Temple and Schur bounds for Cu₃Mn as a triangle with a dangling site

Sites 1, 2, 4 are Cu²⁺ (s = 1/2); site 3 is Mn²⁺ (s = 5/2). H = Σ J Sᵢ·Sⱼ over 4 bonds (model values, cm⁻¹):
J = 30 on 1–3, 2–3
J = 20 on 1–2
J = 18 on 3–4
Bound E(S), the lowest energy of total spin S, and find the ground state's spin.

Bounds are rounded outwards (lower ones down, upper ones up), and the terms of Schur's sum are rounded up. Errors and differences come from the printed numbers.

With S(…) summing spins, H is H₀ = 20 S₁·S₂ + 30 S(1,2)·S₃ + 18 S(1,2,3)·S₄ plus V = −18 S₁·S₄ − 18 S₂·S₄. If S(1,2) and S(1,2,3) have spins a and b, H₀ has Kambe's levels ε = −5 a(a+1) + 6 b(b+1) + 9 S(S+1) − 153. Piece by piece,
  −18 S₁·S₄ ≥ −18×(1/2)×(1/2) = −4.5
  −18 S₂·S₄ ≥ −18×(1/2)×(1/2) = −4.5
So V ≥ −4.5 − 4.5 = −9.

By Weyl, a sector's nth level is at least its nth ε − 9; ρ is this bound for n = 2. Its first Kambe state has ⟨H⟩ = η ≥ E, where each bond of V adds J × projection factors × the dot product of the groups it joins. V's squared elements w to other states follow from 6j symbols, and only nonzero ones are listed. Temple gives E ≥ η − Σw/(ρ − η) if η < ρ. The Schur complement gives E ≥ L if L < ρ and Σ w/(ε − 9 − L) ≤ η − L.

S = 2, 3 multiplets: (a, b) = (1, 3/2) at ε = −86.5, (1, 5/2) at −56.5, (0, 5/2) at −46.5.
  η = −86.5 − 18×(−1/5)×(3/4) − 18×(−1/5)×(3/4) = −81.1, and ρ = −65.5.
  To (1, 5/2) at −56.5: w = (−18 − 18)²×7/50 = 181.44
  Temple: E ≥ −81.1 − 181.44/15.6 ≥ −92.74.
  Schur: L = −88.87 works, as 181.44/23.37 ≤ 7.764 ≤ 7.77.

S = 1, 1 multiplet: (a, b) = (1, 3/2) at ε = −122.5.
  η = −122.5 − 18×(−1/5)×(−5/4) − 18×(−1/5)×(−5/4) = −131.5, which is E.

Diagonalization certifies −86.5001 ≤ E(2) ≤ −86.4999. Errors from that upper end, relative to η − E ≈ −81.1 + 86.4999 = 5.3999, with Schur and Ritz keeping the lowest Kambe states exactly:
  Weyl: ≥ −95.5 (167%)
  Temple: ≥ −92.74 (116%)
  1 state: ≥ −88.87 (44%), ≤ −81.1 (100%)
  2 states: ≥ −86.5001 (<0.01%), ≤ −86.4999 (<0.01%)
Second-order perturbation theory, −81.1 − 181.44/30 ≈ −87.15, is too low by 12% of η − E.

For other spins Weyl gives E(3) ≥ −11.5 from (1, 5/2), E(4) ≥ 102.5 from (1, 7/2). So S = 1 is lowest, by between −86.5001 + 131.5 = 44.9999 and −86.4999 + 131.5 = 45.0001 cm⁻¹.